Rydberg blockade on a 21-site patch of the square lattice, at detuning Δ = 0.5

21 atoms sit on a square grid of spacing 1 (dots are empty):
  .  1  2  .  .  .
  3  4  5  6  7  .
  8  9 10 11 12 13
  . 14 15 16 17  .
  . 18 19 20  .  .
  .  . 21  .  .  .
A radius of 2.1 blockades 78 pairs. No such pair may be doubly excited. In units of half the Rabi frequency, H = −Σ σˣᵢ − Δk on the allowed configurations, where k counts excited atoms and Δ = 0.5. Bound the lowest energy E₀.

Bounds, including those on Hψ/ψ, ⟨k⟩ and the cliques' levels, are rounded outwards (lower ones down, upper ones up). Widths come from the printed bounds.

Keeping the blockade only inside the cliques {1,3}, {2,5,6}, {4,8,9,10,14}, {7,11,12,13,17}, {15,18,19,20,21}, {16} enlarges the space, which can only lower the energy. Each clique is then a superatom whose drive grows as √size, with lowest level −(0.5 + √(0.25 + 4×5))/2 = −2.5, −(0.5 + √(0.25 + 4×3))/2 = −2, −(0.5 + √(0.25 + 4×2))/2 > −1.687 and −(0.5 + √(0.25 + 4×1))/2 > −1.281, so E₀ ≥ −3×2.5 − 2 − 1.687 − 1.281 = −12.468.

Off-diagonal elements are ≤ 0, so E₀ ≥ min Hψ/ψ for any ψ > 0 (Barta). The N(k) configurations with k excitations leave at most F(k) atoms free to be excited. Take ψ = 0.56ᵏ. Then Hψ/ψ (last column) is lowest for an excited set that leaves the most free:
k | N | such a set | its free atoms | F | −k/0.56 − 0.5k − 0.56F ≥
0 | 1 | {} | {1…21} | 21 | −11.76
1 | 21 | {13} | {1…6,8,9,10,14,15,16,18,19,20,21} | 16 | −11.25
2 | 132 | {1,8} | {6,7,11,12,13,15…21} | 12 | −11.3
3 | 302 | {1,6,8} | {13,15,17…21} | 7 | −10.78
4 | 226 | {1,6,8,13} | {15,18,19,20,21} | 5 | −11.95
5 | 38 | {1,6,8,13,15} | {} | 0 | −11.43
So this ψ gives E₀ ≥ −11.95. From above, ψ = 0.5ᵏ weights the rows by N×0.25ᵏ ≈ 1, 5.25, 8.25, 4.72, 0.883, 0.0371. The unrounded weights give ⟨k⟩ ≥ 1.967, so E₀ ≤ −(0.5 + 2/0.5)⟨k⟩ ≤ −8.85.

Now let ψ be any function of k. Barta gives E₀ ≥ −11.27 if every ratio r(k) = ψ(k+1)/ψ(k) has F(k)r(k) ≤ 11.27 − 0.5k − k/r(k−1). Rounding each down:
  r(0) = 11.27/21 → 0.536
  r(1) = (11.27 − 0.5 − 1/0.536)/16 → 0.556
  r(2) = (11.27 − 1 − 2/0.556)/12 → 0.556
  r(3) = (11.27 − 1.5 − 3/0.556)/7 → 0.624
  r(4) = (11.27 − 2 − 4/0.624)/5 → 0.571
and finally 11.27 − 2.5 − 5/0.571 ≈ 0.013 ≥ 0. This is a tridiagonal eigenproblem with squared off-diagonals (k+1)F(k) = 21, 32, 36, 28, 25. Rayleigh's upper bound replaces F(k) by its mean (k+1)N(k+1)/N(k), giving 21, 2²×132/21 ≈ 25.1, 3²×302/132 ≈ 20.6, 4²×226/302 ≈ 12.0, 5²×38/226 ≈ 4.20.

Or each excited atom brings its own factor:
atoms | neighbours | factor | true occupation ≈
13, 21 | 13: {7,11,12,17} | 0.6 | 0.24
1, 3 | 1: {2,3,4,5,9} | 0.65 | 0.17
2, 8 | 2: {1,4,5,6,10} | 0.76 | 0.23
7, 18 | 7: {5,6,11,12,13,17} | 0.54 | 0.11
12, 19 | 12: {6,7,10,11,13,16,17} | 0.47 | 0.06
17, 20 | 17: {7,11,12,13,15,16,20} | 0.5 | 0.08
6, 14 | 6: {2,4,5,7,10,11,12,16} | 0.62 | 0.11
4 | 4: {1,2,3,5,6,8,9,10,14} | 0.25 | 0.02
16 | 16: {6,10,11,12,14,15,17,19,20} | 0.67 | 0.12
5, 9 | 5: {1,2,3,4,6,7,9,10,11,15} | 0.44 | 0.04
11, 15 | 11: {5,6,7,9,10,12,13,15,16,17,20} | 0.41 | 0.03
10 | 10: {2,4,5,6,8,9,11,12,14,15,16,19} | 0.27 | 0.02
Of the 720 configurations, none is worse than the first of these three:
  {4,7,16,18} excited, none free: −2 − 1/0.25 − 2/0.54 − 1/0.67 ≥ −11.197
  none excited, all free: −2×0.65 − 2×0.76 − 0.25 − 2×0.44 − 2×0.62 − 2×0.54 − 0.27 − 2×0.41 − 2×0.47 − 2×0.6 − 0.67 − 2×0.5 ≥ −11.170
  {5,8,13,16,18} excited, none free: −2.5 − 1/0.44 − 1/0.76 − 1/0.6 − 1/0.67 − 1/0.54 ≥ −11.100
So E₀ ≥ −11.197, against −11.95 with one factor.

Barta's and Rayleigh's bounds, each optimized separately, with parameters counted after symmetry and widths relative to the 6.7361 that driving provably gains below −2.5:
  ψ(k), from the two tridiagonal eigenvalues (5 parameters): [−11.2646, −8.9066], 35%
  a factor per excited atom (12 parameters): [−11.1281, −9.1701], 29%
  × a function of k (16 parameters): [−10.1886, −9.1885], 15%
  × a factor per free atom (27 parameters, 0.1 s): [−9.4512, −9.2325], 3.2%
  × pair factors at distance 2 in the blockade graph (70 parameters, 0.4 s): [−9.3459, −9.2344], 1.7%
  eigenvector (all 720 configurations): [−9.2362, −9.2361]

Elsewhere ψ(k) gives [−4.24, −3.84] at Δ = −4, [−9.94, −7.96] at Δ = 0, [−16.26, −12.86] at Δ = 2 and [−101.22, −100.21] at Δ = 20. For large Δ the ends approach −5Δ − 25/Δ and −5Δ − 4.20/Δ.